Electrons at fillings 1/9, 1/3 and 4/9 of graphene's N = 1 Landau level, between two metal gates

Spin-polarized electrons on the infinite plane are confined to graphene's N = 1 Landau level, with ν particles per flux quantum. Lengths are in magnetic lengths ℓ, and energies in e²/ℓ. Metal planes lie at distance 1.5 on both sides. The pair potential is v(r) = Σⱼ (−1)ʲ/√(r² + 9j²), summed over all integers j, with transform v̂(k) = 2π tanh(1.5k)/k. The level's form factor is F = 1 − (1/4)x, with x = k². We bound ε, the least interaction energy per particle less the uniform mean field, in this projected model.

Bounds are rounded outwards: lower ones and their terms down, and upper ones (the trial states' energies) up. Gaps and percentages come from the printed numbers.

The guiding centres Rⱼ have a structure factor s = ⟨|Σⱼ exp(ik·Rⱼ)|²⟩/N ≥ 0, averaged over angles and without the mean density's peak. Write x = k² and [f] = ∫s f exp(−x/2) dx. A particle has on average aₘ = 2ν − 2(−1)ᵐ + [Lₘ] ≥ 0 partners of relative angular momentum m, with Laguerre's Lₘ(x). The statistics make aₘ = 0 for even m. With U = (1 − (1/4)x)² v̂/(4π), ε = ε₀ + [U]/2, where ε₀ = −½∫U exp(−x/2) dx = −0.243075, rounded down. Since s ≥ 0, any W ≤ U has [W] ≤ [U]. A certificate is a W whose moment the constraints bound from below. Interval arithmetic proves each inequality for all x > 0.

Those are the pair constraints. For three-fermion operators O, ⟨O†O + OO†⟩ ≥ 0 gives matrix conditions on the same unknowns. T2 is for a pair with odd m and a hole with angular momentum j about it, up to some m + j. Its diagonal is aₘ/4 + [ψ] ≥ 1, where ψ = 2(i!/(i + l)!) xˡ Lᵢ⁽ˡ⁾(x)² exp(−x/2), i = min(m, j) and l = |m − j|. T1 is for three particles, up to some total angular momentum, and starts with 3a₁ + a₃ ≥ 16 − 16/(3ν).

ν = 1/9.
W = 0.322L₀ + 0.16L₁ + 0.08L₂ + 0.029L₃ + 0.011L₄ + 0.004L₅ = 0.606 − 0.471x + 0.273x²/2 − 0.113x³/6 + 0.031x⁴/24 − 0.004x⁵/120 ≤ U

x | 0.5 | 1.1 | 2 | 4.9 | 7 | 12.9
U | 0.4255 | 0.2299 | 0.0859 | 0.0114 | 0.1062 | 0.6892
W | 0.4024 | 0.2298 | 0.0789 | 0.0102 | 0.0787 | 0.6773

So [W] = 0.44 − 1.212ν + 0.16a₁ + 0.029a₃ + 0.004a₅, and ε ≥ −0.243075 + 0.152666 = −0.090409.

ν = 1/3. Use T2 for m = 1 and j = 2, with ψ = x(2 − x)² exp(−x/2). The optimum with pair constraints alone violates it, with a₁/4 + [ψ] = 0.851.
W = 0.2236L₀ + 0.101475L₁ + 0.0362L₂ + 0.0033L₃ + 0.0163ψ = 0.364575 − 0.183775x + 0.0461x²/2 − 0.0033x³/6 + 0.0163ψ ≤ U

x | 0.5 | 1 | 2.4 | 4 | 5.8 | 12.6
U | 0.4255 | 0.2546 | 0.0507 | 0 | 0.0420 | 0.6511
W | 0.2927 | 0.2132 | 0.0506 | −0.0016 | 0.0419 | 0.6506

So [W] = 0.32635 − 0.72915ν + 0.0974a₁ + 0.0033a₃ + 0.0163(a₁/4 + [ψ] − 1), and ε ≥ −0.24308 + 0.04165 = −0.20143.

ν = 4/9.
W = 0.2185L₀ + 0.0945L₁ + 0.0422L₂ + 0.0092L₃ = 0.3644 − 0.2065x + 0.0698x²/2 − 0.0092x³/6 ≤ U

x | 0.5 | 1 | 2 | 3 | 4 | 6 | 10 | 15
U | 0.4255 | 0.2546 | 0.0859 | 0.0178 | 0 | 0.0510 | 0.3557 | 0.9763
W | 0.2697 | 0.1913 | 0.0787 | 0.0176 | −0.0013 | 0.0506 | 0.2561 | −0.0556

So [W] ≥ 0.02688 + 0.0669a₁ + 0.0092(3a₁ + a₃ − 4), and ε ≥ −0.24308 + 0.01344 = −0.22964.

Upper bounds come from Hartree–Fock states. Uniform occupation gives νε₀, and each density wave adds its direct energy less its exchange. Laughlin's 1/p state has aₘ = 0 for m < p, so its energy is at most the largest that the constraints then allow. Each crystal starts as named and is iterated towards self-consistency, which changes its pattern where marked. One crystal that converged poorly is left out.

State | ν = 1/9 | ν = 1/3 | ν = 4/9
uniform occupation | −0.02700 | −0.0810 | −0.1080
stripes | −0.07181 (period 5.3) | −0.1514 (period 4.1) | −0.1720 (period 3.9)
triangular Wigner crystal | −0.08158 | −0.1706 | −0.1822
triangular crystal of 2-particle bubbles | −0.07818 (relaxed to a honeycomb) | −0.1290 | −0.1648
Laughlin fluid | −0.07579 (1/9) | −0.1620 (1/3) | –
triangular crystal of 3-particle bubbles | – | – | −0.1412
domains of Laughlin's 1/3 and 2/3 | – | – | −0.1406

Optimized lower bounds follow, first from the pair constraints up to a given m, and last with one group of them left out.

Constraints | ν = 1/9 | ν = 1/3 | ν = 4/9 | Time
s ≥ 0 alone | −0.24308 | −0.2431 | −0.2431 | –
m ≤ 1 | −0.18761 | −0.2312 | −0.2417 | 0.03 s
m ≤ 3 | −0.10577 | −0.2039 | −0.2357 | 0.04 s
m ≤ 5 | −0.08998 | −0.2039 | −0.2321 | 0.04 s
m ≤ 7 | −0.08497 | −0.2039 | −0.2320 | 0.06 s
m ≤ 11 | −0.08261 | −0.2025 | −0.2314 | 0.08 s
m ≤ 15 | −0.08239 | −0.2019 | −0.2314 | 0.1 s
m ≤ 19 | −0.08239 | −0.2018 | −0.2314 | 0.1 s
pairs and T1 to 15 | −0.08239 | −0.2018 | −0.2253 | 0.2 s
pairs and T2 to 4 | −0.08239 | −0.2002 | −0.2307 | 0.1 s
pairs and T2 to 10 | −0.08239 | −0.1938 | −0.2128 | 0.3 s
pairs and T1 to 15 and T2 to 16 | −0.08238 | −0.1929 | −0.2116 | 1.2 s
m ≤ 19 without the statistics' zeros | −0.08239 | −0.2034 | −0.2336 | –
m ≤ 19 without aₘ ≥ 0 | −0.23520 | −0.2372 | −0.2382 | –

With gaps relative to the best trial state's gain over uniform occupation:
At ν = 1/9, −0.08238 ≤ ε ≤ −0.08158 (1.5%); T1 and T2 close 1.2% of the gap that pairs leave.
At ν = 1/3, −0.1929 ≤ ε ≤ −0.1706 (25%); T1 and T2 close 29% of the gap that pairs leave.
At ν = 4/9, −0.2116 ≤ ε ≤ −0.1822 (40%); T1 and T2 close 40% of the gap that pairs leave.

The first amplitudes at the relaxations' optima are uncertified, and 0 means under 0.0005.

m | 1 | 3 | 5 | 7
pseudopotential Vₘ | 0.183 | 0.0444 | 0.0145 | 0.00593
ν = 1/9: aₘ with pair constraints | 0 | 0 | 0 | 0
with T1 and T2 | 0 | 0 | 0 | 0
in the best trial state | 0 | 0.0006 | 0.01 | 0.06
ν = 1/3: aₘ with pair constraints | 0 | 0.38 | 4.96 | 0.89
with T1 and T2 | 0 | 1.44 | 2.45 | 1.40
in the best trial state | 0.28 | 1.40 | 2.08 | 1.52
ν = 4/9: aₘ with pair constraints | 0 | 3.39 | 3.17 | 0
with T1 and T2 | 0.35 | 3.06 | 1.91 | 1.00
in the best trial state | 0.83 | 2.32 | 2.05 | 1.29